The mixture A₃B in a one-dimensional trap, with Gaussian forces

Three bosons A of mass 1 and one particle B of mass 6 move in ℝ, each with p²/2m + ½mx² (ħ = ω = 1). A pair at distance r has V = 0.5 exp(−r²) for AA and V = 2 exp(−r²) for AB. E is the ground-state energy.

Bounds, including those on the pairs' levels, are rounded outwards (lower ones down, upper ones up). The gap and its percentage come from the printed numbers.

The total mass is 3 + 6 = 9. Post's identity makes H − 1/2 a sum of pair terms ½wp² + ½kr² + V, with k = mm′/9 and w = (m + m′)²/(9mm′). Bazley's projection certifies their levels.
pair | number | k | w | √(wk) | first order | level ≥
AA | 3 | 1/9 | 4/9 | 0.2222 | 0.1111 + 0.2887 | 0.3374
AB | 3 | 2/3 | 49/54 | 0.7778 | 0.3889 + 1.3587 | 1.4682
So E ≥ 0.5 + 3 × 0.3374 + 3 × 1.4682 = 5.9168.

The internal kinetic energy of A₃ can be reshared, since any normalized mix of pᵢ − P/N, pⱼ − P′/N′ and two species' relative momentum is conjugate to r, with P and P′ their total momenta. A share s from N bosons of total mass M gives like pairs w = 4s/M, and n unlike pairs √w = Σ√(s(N − 1)²/Mn) + √((M + M′)²/9MM′n). A gives 0.34 (was 1/3) to AA and 0.66 (was 2/3) to AB (0.15 s to optimize).
pair | w, rounded down | √(wk) | first order | level ≥
AA | 0.34 × 4/3 ≥ 0.45333 | 0.2244 | 0.1122 + 0.2877 | 0.3382
AB | [√(0.66 × 4/9) + √(1/6)]² ≥ 0.90221 | 0.7755 | 0.3878 + 1.3598 | 1.4674
Now E ≥ 0.5 + 3 × 0.3382 + 3 × 1.4674 = 5.9168.

From above take exp(−½Σar²), with a = 0.061 for AA and 0.27 for AB. A pair has ⟨r²⟩ = (1/2)R and ⟨exp(−r²)⟩ = (1 + R)^(−1/2), where R is its resistance in a network of conductances a. Modes within A have stiffness 3 × 0.061 + 1 × 0.27 = 0.453. Energies are rounded up.
pair | R | (1/4)a(1/m + 1/m′) | (1/4)kR | ⟨V⟩ | all such pairs
AA | 2/0.453 ≈ 4.415 | 0.0305 | 0.1227 | 0.2149 | 1.1043
AB | (2/3)/0.453 + 1/0.8100 ≈ 2.7062 | 0.0788 | 0.4511 | 1.0389 | 4.7064
With the centre of mass, E ≤ 6.3107.

So 5.9168 ≤ E ≤ 6.3107. The gap 0.3939 is 10% of the trial state's Σ|⟨V⟩| = 3.76, and resharing gained nothing. Gaussians of the unrounded widths overshoot the reshared levels by totals of 0.0752 for AA and 0.3178 for AB, leaving 0.0009 for the trial state's extra kinetic energy and rounding.

Changing only AB gives:
V for AB | A's share to AB | Post | reshared | upper
−2 exp(−r²) | 0.86 | −1.809 | −1.739 | −1.422
exp(−r²) | 0.59 | 4.538 | 4.541 | 4.666
4 exp(−r²) | 0.83 | 7.334 | 7.373 | 9.140